Bounds on the magnetization of the Hubbard model of polypentalene ladder

An infinite chain of C3H units is modelled by one π orbital on each of the sites A, B, C (carbon). Each cell's bonds, with the far end's cell offset in brackets, are of three types:
  α: A–C, C–B(1), with t = 2.4
  β: B–A(1), with t = 2.4
  γ: A–B, with t = 2.2
Coordination numbers are 3 for A and B, and 2 for C.

  H = −Σ_bonds t T_ij + Σ_sites (U/2) q_i²,

with T_ij = Σ_σ (c†_iσ c_jσ + h.c.) and q_i = n_i − 1. Here U = 4. Energies are in eV. There is n = 1 electron per site. Let m be twice the total Sᶻ per site, and e(m) the lowest energy per site at that m. How large can m be in a ground state, with and without a field term −b m?

Bounds are rounded outwards (lower ones down, upper ones up), the lines' intercepts down and trial values Φ up. Percentages come from the printed numbers, and the percentage of saturation is rounded up.

Lower bounds come from Anderson's argument. In a symmetry-averaged state equivalent terms have equal means, so one cell of H − μ Σ q_i − 2bSᶻ has the same mean as any cluster operator h with the same total coefficient for each type of term. That mean is at least the lowest level of h over all particle numbers. The equivalent sites are A ~ B. The coefficients are optimized on the sites B0 A1 B1 C1, and then on C0 A1 B1 C1 A2 B2 C2, there with T_ij and S_i·S_j allowed on further pairs (S_i the spin at i), in 4 s a point. Sites are named by position, so B1 is site B of cell 1. Upper bounds are from matrix-product states of bond dimension up to 56. The gap between the two is given relative to the energy 2.402 that the lowest trial state gains over uncorrelated sites, filled at random so as to minimize just the on-site terms. These have energy 0.

At m = 1/9, with sites numbered from 1 as listed, the coefficients on four sites, at μ = 0 and b = 0.17, round to
  h = −4.8 T_24 − 2.4 T_12 − 2.2 T_23 + 0.05 q_1² + 3.98 q_2² − 0.03 q_3² + 2 q_4² + 0.01 Sᶻ_1 − 0.68 Sᶻ_2 − 0.01 Sᶻ_3 − 0.34 Sᶻ_4.
With 0, 1, 2, … electrons the lowest levels are about 6.00, −2.92, −8.83, −9.071, −9.073, −9.071, −8.83, −2.92, 6.00. The proved minimum gives e ≥ [−9.0735 + 0.17 × 1/3]/3 ≥ −3.006. A separate certificate, not shown, has less rounded coefficients, and its own minimum over all particle numbers gives −3.004.

At m = 7/9, the coefficients on four sites, at μ = 0 and b = 5.01, round to
  h = −4.8 T_24 − 2.4 T_12 − 2.2 T_23 + 0.47 q_1² + 3.18 q_2² + 0.35 q_3² + 2 q_4² − 3.7 Sᶻ_1 − 12.95 Sᶻ_2 − 3.39 Sᶻ_3 − 10.02 Sᶻ_4.
The levels are about 6.00, −7.90, −12.49, −14.67, −15.032, −14.67, −12.49, −7.90, 6.00. The proved minimum gives e ≥ [−15.0319 + 5.01 × 7/3]/3 ≥ −1.114.

The table's other lower bounds, including all those on 7 sites, come from separate certificates that are not shown. Unless stated otherwise, what follows uses the better lower bound in each row. Full polarization is m = 1. Each certificate holds at every m, as a line of slope b below e(m).
m | lower bound, 4 sites | lower bound, 7 sites | upper bound | gap | the better bound's line
0 | −3.006 | −2.777 | −2.402 | 16% | −2.777
1/9 | −3.004 | −2.743 | −2.313 | 18% | −2.808 + 0.582m
1/3 | −2.791 | −2.416 | −2.180 | 9.8% | −3.077 + 1.982m
5/9 | −2.228 | −1.792 | −1.593 | 8.3% | −3.667 + 3.375m
2/3 | −1.671 | −1.415 | −1.264 | 6.3% | −3.691 + 3.414m
7/9 | −1.114 | −0.960 | −0.878 | 3.4% | −4.32 + 4.319m
The fully polarized state is a single product state, with e(1) = 0 exactly.

Without a field, no line may lie above a trial energy at the ground state's m. Here the state with m = 0 reaches −2.402, so m ≤ (−2.402 + 3.077)/1.982 ≤ 0.35. That is 35% of saturation at most. By convexity and spin reversal e(0) is the minimum, so full polarization costs at least 0.000 + 2.402 = 2.402 and at most 0.000 + 2.777 = 2.777 eV per site. To beat the state with m = 7/9, saturation needs b ≥ (0.000 + 0.878)/(2/9) ≥ 3.951.

In a field, m minimizes e − bm. A line a + sm and a trial value Φ of e − bm then require a + (s − b)m ≤ Φ.
  At b = 1 the state with m = 1/3 reaches −2.513, so m ≤ (−2.513 + 3.667)/(3.375 − 1) ≤ 0.49.
  At b = 1.5 the state with m = 1/3 reaches −2.680, so m ≤ (−2.680 + 3.667)/(3.375 − 1.5) ≤ 0.53.
  At b = 2.5 the state with m = 1/3 reaches −3.013, so m ≥ (−3.013 + 2.808)/(0.582 − 2.5) ≥ 0.10 and m ≤ (−3.013 + 4.320)/(4.319 − 2.5) ≤ 0.72.
  At b = 3.5 the state with m = 7/9 reaches −3.600, so m ≥ (−3.600 + 3.077)/(1.982 − 3.5) ≥ 0.34 and m ≤ (−3.600 + 4.320)/(4.319 − 3.5) ≤ 0.88.

Convexity also brackets the field that holds a given m between chords (lower limits under 0.01 are left out):
  m = 1/9: b ≤ (−2.180 + 2.743)/(2/9) ≤ 2.54
  m = 1/3: b ≤ (−1.264 + 2.416)/(1/3) ≤ 3.46
  m = 5/9: b ≥ (−1.792 + 2.180)/(2/9) ≥ 1.74 and b ≤ (0.000 + 1.792)/(4/9) ≤ 4.04
  m = 2/3: b ≥ (−1.415 + 2.180)/(1/3) ≥ 2.29 and b ≤ (0.000 + 1.415)/(1/3) ≤ 4.25
  m = 7/9: b ≥ (−0.960 + 1.593)/(2/9) ≥ 2.84 and b ≤ (0.000 + 0.960)/(2/9) ≤ 4.32